Band bottom of a body-centred tetragonal array of quantum dots with space group I4/mcm

A particle in the infinite continuum has H = −∇²/(4π²) + V. The cell is spanned by perpendicular vectors of lengths 1, 1 and 0.8, with the extra translation (1/2, 1/2, 1/2). With centres in fractional coordinates, V = −8 in balls of radius 0.12 centred at (1/8, 0.15, 1/2), (1/8, 0.85, 0), (0.15, 1/8, 0), (0.15, 7/8, 1/2), (0.35, 3/8, 1/2), (0.35, 5/8, 0), (3/8, 0.35, 0) and (3/8, 0.65, 1/2); and V = 0 elsewhere. Bound its least energy E₀.

Bounds are rounded outwards (lower ones down, upper ones up), and each term in a sum's upper bound is rounded up. Percentage widths come from the printed numbers.

The balls fill f = 16×(4π/3)×0.12³/0.8 ≈ 0.144765 of the cell. So ⟨V⟩ ≈ −1.1581, its variance is σ² ≈ 7.924, and −8 ≤ E₀ ≤ −1.15. Wave vectors are listed in the reciprocal basis, so exp(2πi G·r) is periodic for integers G = (h, j, l) with h + j + l even, and |G|² = h² + j² + 1.5625l². The ground state is periodic, and every wave but the constant has kinetic energy t = |G|² ≥ 2. Temple's bound fails, since 2 − 8 doesn't exceed ⟨V⟩. Capping all those t at 2 lowers H to 2 + V minus 2 times the projector on the constant. So E is a lower bound if 2 + V − E is positive, with harmonic mean at least 2. At E = −6.37 that mean is 1/(0.144765/0.37 + 0.855235/8.37) ≈ 2.027.

The Fourier coefficients are V(G) = V f F S, where F = 3(sin x − x cos x)/x³ at x = 2π|G| × radius, and S is the mean of exp(−2πi G·r) over the centres. Let w sum |V(G)|² over a set of equivalent G, so that by Parseval the w total σ². Among the first shells, it vanishes for (1, 0, 1) and (2, 2, 0). Off the constant, H ≥ t − 8, so by the Schur complement any E below −6 with Σ w/(t − 8 − E) ≤ ⟨V⟩ − E is a lower bound. Try E = −6.19, with F and w calculated from unrounded values:

G | count | t | x | F | S | w | w/(t − 1.81) ≤
(1, 1, 0) | 4 | 2 | 1.07 | 0.891 | 0.416 | 0.73545 | 3.871
(2, 0, 0) | 4 | 4 | 1.51 | 0.790 | −0.155 | 0.0800 | 0.037
(0, 0, 2) | 2 | 6.25 | 1.88 | 0.687 | 1 | 1.266 | 0.286
(2, 1, 1) | 16 | 6.5625 | 1.93 | 0.673 | 0.068 | 0.0453 | 0.010
(1, 1, 2) | 8 | 8.25 | 2.17 | 0.603 | 0.416 | 0.6741 | 0.105
(3, 1, 0) | 8 | 10 | 2.38 | 0.536 | −0.544 | 0.9109 | 0.112

The remaining 4.212, or 53% of σ², has t ≥ 10.25 and adds at most 0.500. The total, 4.921, is under ⟨V⟩ − E ≥ 5.031, so E₀ ≥ −6.19, which beats −6.37.

In real space, cut out a ball of radius 0.138 around each dot, with a free (Neumann) wall, which can only lower the energy. These don't overlap, and H ≥ 0 between them. At E = −5.5 the radial solution sin(qr)/r has q ≈ 9.935, no node, and u′/u ≈ −4.38 at r = 0.12. The outer solution, with decay rate 14.74 and no slope at the wall, has the lower value −4.41 there. Joined, they make a positive u with Hu ≥ Eu, so E₀ ≥ −5.5, which is better than −6.19.

Now keep all waves below t = Λ, and write [g] for a function's matrix in them. Schur's bound subtracts ([V²] − [V]²)/(Λ − 8 − E) from [V]. Capping the kinetic energy at Λ replaces [V] by [1/(Λ + V − E)]⁻¹ − Λ + E, since a positive g is at least [1/g]⁻¹. Either way, E is a lower bound if t plus that matrix has no eigenvalue below E.

waves | Λ | Ritz (upper) | Schur | capped | width/(⟨V⟩ − E₀) | time
1 | 2 | −1.15 | −7.30 | −6.37 | 398% | 5 ms
17 | 6.25 | −1.45 | −5.13 | −4.04 | 197% | 6 ms
47 | 10 | −1.90 | −3.95 | −3.23 | 101% | 10 ms
167 | 22.25 | −2.34 | −2.76 | −2.66 | 24% | 46 ms
369 | 38.6 | −2.45 | −2.58 | −2.57 | 9.1% | 0.2 s
995 | 72 | −2.471 | −2.517 | −2.514 | 3.3% | 2.7 s

So −2.514 ≤ E₀ ≤ −2.471. The table's percentages take ⟨V⟩ − E₀ as 1.3129. From 167 waves on, the width falls about as Λ^−1.7. The Ritz state has kinetic energy 1.5, and 50% of its weight in the balls, which fill 14%.

Second-order perturbation theory has Σw/t ≈ 0.368 + 0.020 + 0.203 + 0.007 + 0.082 + 0.091, plus at most 0.411. Its energy, in [−2.35, −1.92], is provably too high.

At other strengths:

V scaled by | ⟨V⟩ | capped, one wave | E₀ from 369 waves
−1 | 1.16 | 0.23 | [0.594, 0.614]
0.25 | −0.29 | −0.77 | [−0.358, −0.353]
1 | −1.16 | −6.37 | [−2.57, −2.45]
4 | −4.63 | −30.31 | [−21.91, −20.92]